The four lowest ³Pᵉ levels of Fe²²⁺, by Lehmann's method

Fe²²⁺ has four electrons around a clamped point nucleus of charge Z = 26. In the continuum, H = Σᵢ(pᵢ²/2 − 26/rᵢ) + Σᵢ<ⱼ 1/rᵢⱼ hartree. The sector ³Pᵉ has spin 1, L = 1 and even parity, with multiplets at E₁ ≤ E₂ ≤ …. Enclose E₁, E₂, E₃ and E₄.

Bounds and ranges are rounded outwards (lower ends down, upper ends up), with c and η rounded up. Gaps and the last table's ranges come from the printed numbers.

For a large nuclear charge Z, first-order perturbation theory gives:
order as Z → ∞ | configuration | energy | at Z = 26
1 | 1s²2p² | −(5/4)Z² + 1.7261Z | −800.12
2 | 1s²2p3p | −(85/72)Z² + 1.4031Z | −761.57
3 | 1s²2p4p | −(37/32)Z² + 1.2706Z | −748.59
4 | 1s²2p5p | −(229/200)Z² + 1.2082Z | −742.61
5 | 1s²2p6p | −(41/36)Z² + 1.1738Z | −739.37

Lehmann's method needs a proved count of the ³Pᵉ levels below some ρ. Bazley's inequality 1/r₁₂ ≥ P(P r₁₂ P)⁻¹P gives solvable Hamiltonians below H, where P projects on pairs from a set of hydrogenic and compact Slater-type orbitals. All omitted orbitals of each l are lowered to the first of them (marked ≥) and feel no repulsion, so the lowest state that uses one is infinitely degenerate, and caps every bound.
orbitals | states | cap (core + omitted orbitals) | E₁ ≥ | E₂ ≥ | E₃ ≥ | E₄ ≥ | E₅ ≥
no repulsion | – | – | −845 | −798.056 | −781.625 | −774.02 | −769.889
1s, 2p–6p | 490 | ²P° + ≥7p at −745.059 | −808.575 | −768.887 | −755.403 | −749.198 | −745.862
1s, 2p–6p + 2 compact | 1080 | ²P° + ≥7p at −741.615 | −804.702 | −765.291 | −751.903 | −745.734 | −742.413
1s, 2p–6p + 5 compact | 2859 | ²P° + ≥7p at −740.551 | −803.143 | −764.029 | −750.754 | −744.636 | −741.340
1s, 2p–7p + 9 compact | 12216 | ²P° + ≥8p at −738.495 | −802.375 | −763.417 | −750.205 | −744.114 | −740.814
1s, 2p–8p + 14 compact | 39724 | ²P° + ≥9p at −737.194 | −802.011 | −763.125 | −749.940 | −743.864 | −740.571

From above, 550 Gaussians exp(−Σ aᵢⱼ rᵢ·rⱼ) times one component of u × v, with u and v linear in the rᵢ, projected on ³Pᵉ, give E₁ ≤ −801.3459, E₂ ≤ −762.5045, E₃ ≤ −749.354 and E₄ ≤ −743.294. E₁ and E₂ are at least 38 apart; E₂ and E₃ are at least 12 apart; E₃ and E₄ are at least 5.4 apart; E₄ and E₅ are at least 2.7 apart. So exactly four levels lie below ρ = −740.571.

If (H − x)(H − ρ)/(H + c) is negative on a j-dimensional trial space, with H + c > 0, at least j levels lie between x and ρ. For normalized Ritz vectors ψᵢ with values Uᵢ, the inverse is needed only on Rᵢ = (H − Uᵢ)ψᵢ, and only from above (Goerisch). Split H into kinetic and potential energy, T + V. In this sector H ≥ −802.011, so a dilation gives 0.78T + V ≥ −802.011/0.78. Hence H + c ≥ 0.22(T + 400) for c = 1117 ≥ 0.22 × 400 + 802.011/0.78. Heat kernels then give a matrix η ≥ ⟨Rᵢ,(T + 400)⁻¹Rⱼ⟩. As (ρ + c)/0.22 ≤ 1720, level i loses about 1720ηᵢᵢ/(ρ − Uᵢ) while that is well below the spacings. Otherwise a higher vector's loss can drag down the levels beneath it. The proved bounds solve the whole 4×4 problem, in ball arithmetic.
30 Gaussians (4.6 s):
  U₁ = −799.465, ‖R₁‖² = 117000, η₁₁ = 1.58, proved E₁ ≥ −1105
  U₂ = −759.801, ‖R₂‖² = 124000, η₂₂ = 2.07, proved E₂ ≥ −970
  U₃ = −746.821, ‖R₃‖² = 124000, η₃₃ = 2.07, proved E₃ ≥ −880
  U₄ = −740.872, ‖R₄‖² = 122000, η₄₄ = 1.96, proved E₄ ≥ −839.4
90 Gaussians (20 s):
  U₁ = −801.233, ‖R₁‖² = 32800, η₁₁ = 0.0959, proved E₁ ≥ −807.91
  U₂ = −762.344, ‖R₂‖² = 35600, η₂₂ = 0.122, proved E₂ ≥ −803.9
  U₃ = −749.198, ‖R₃‖² = 35200, η₃₃ = 0.120, proved E₃ ≥ −772.2
  U₄ = −743.140, ‖R₄‖² = 35100, η₄₄ = 0.118, proved E₄ ≥ −770.8
250 Gaussians (140 s):
  U₁ = −801.339, ‖R₁‖² = 10300, loss ≈ 1720 × 0.00668/60.8 = 0.19, proved E₁ ≥ −801.528
  U₂ = −762.496, ‖R₂‖² = 11100, loss ≈ 1720 × 0.00851/21.9 = 0.67, proved E₂ ≥ −763.162
  U₃ = −749.344, ‖R₃‖² = 11400, loss ≈ 1720 × 0.0103/8.77 = 2.0, proved E₃ ≥ −751.49
  U₄ = −743.281, ‖R₄‖² = 11500, loss ≈ 1720 × 0.0113/2.71 = 7.2, proved E₄ ≥ −750.12
550 Gaussians (690 s):
  U₁ = −801.3459, ‖R₁‖² = 3390, loss ≈ 1720 × 6.24×10⁻⁴/60.8 = 0.018, proved E₁ ≥ −801.3636
  U₂ = −762.5045, ‖R₂‖² = 3610, loss ≈ 1720 × 9.04×10⁻⁴/21.9 = 0.071, proved E₂ ≥ −762.5751
  U₃ = −749.354, ‖R₃‖² = 3680, loss ≈ 1720 × 9.87×10⁻⁴/8.78 = 0.19, proved E₃ ≥ −749.549
  U₄ = −743.294, ‖R₄‖² = 3800, loss ≈ 1720 × 0.00123/2.72 = 0.78, proved E₄ ≥ −744.061

Lower bounds with 550 Gaussians, and gaps relative to binding energies of about 68.7, 29.9, 16.8 and 10.7:
method | E₁ | E₂ | E₃ | E₄
comparison Hamiltonian | −802.011 (0.97%) | −763.125 (2.1%) | −749.940 (3.5%) | −743.864 (5.3%)
Lehmann without the weight 1/(H + c) | −2139 (1900%) | −1169 (1400%) | −927 (1100%) | −858 (1100%)
one vector, ρ = the next comparison level | −801.3721 (0.038%) | −762.625 (0.40%) | −749.660 (1.8%) | −744.063 (7.2%)
one vector, ρ = the bound just proved for the level above | −801.3718 (0.038%) | −762.622 (0.39%) | −749.671 (1.9%) | −744.063 (7.2%)
all four vectors together | −801.3636 (0.026%) | −762.5751 (0.24%) | −749.549 (1.2%) | −744.061 (7.2%)
For E₁, moving ρ from −763.125 to −740.571 by including the higher vectors narrows the gap by a factor of 1.5.

A core with L = 0 and even parity can't couple with a free electron to Pᵉ. The ³Pᵉ continuum starts at the lowest ²P° level of Fe²³⁺, which a separate calculation puts in [−732.601, −732.599]. The best enclosures follow, with each binding energy also written as 264.5/ν². The last two columns are the trial states', and uncertified.
i | Eᵢ | Eᵢ − E₁ | binding | ν | ⟨Σrᵢ⟩ | repulsion
1 | [−801.3636, −801.3459] | 0 | [68.744, 68.765] | [1.96123, 1.96154] | 0.536 | 42.42
2 | [−762.5751, −762.5045] | [38.770, 38.860] | [29.903, 29.977] | [2.9704, 2.9741] | 0.857 | 34.62
3 | [−749.549, −749.354] | [51.79, 52.01] | [16.75, 16.95] | [3.950, 3.974] | 1.31 | 31.50
4 | [−743.864, −743.294] | [57.48, 58.07] | [10.69, 11.27] | [4.84, 4.98] | 1.89 | 30.03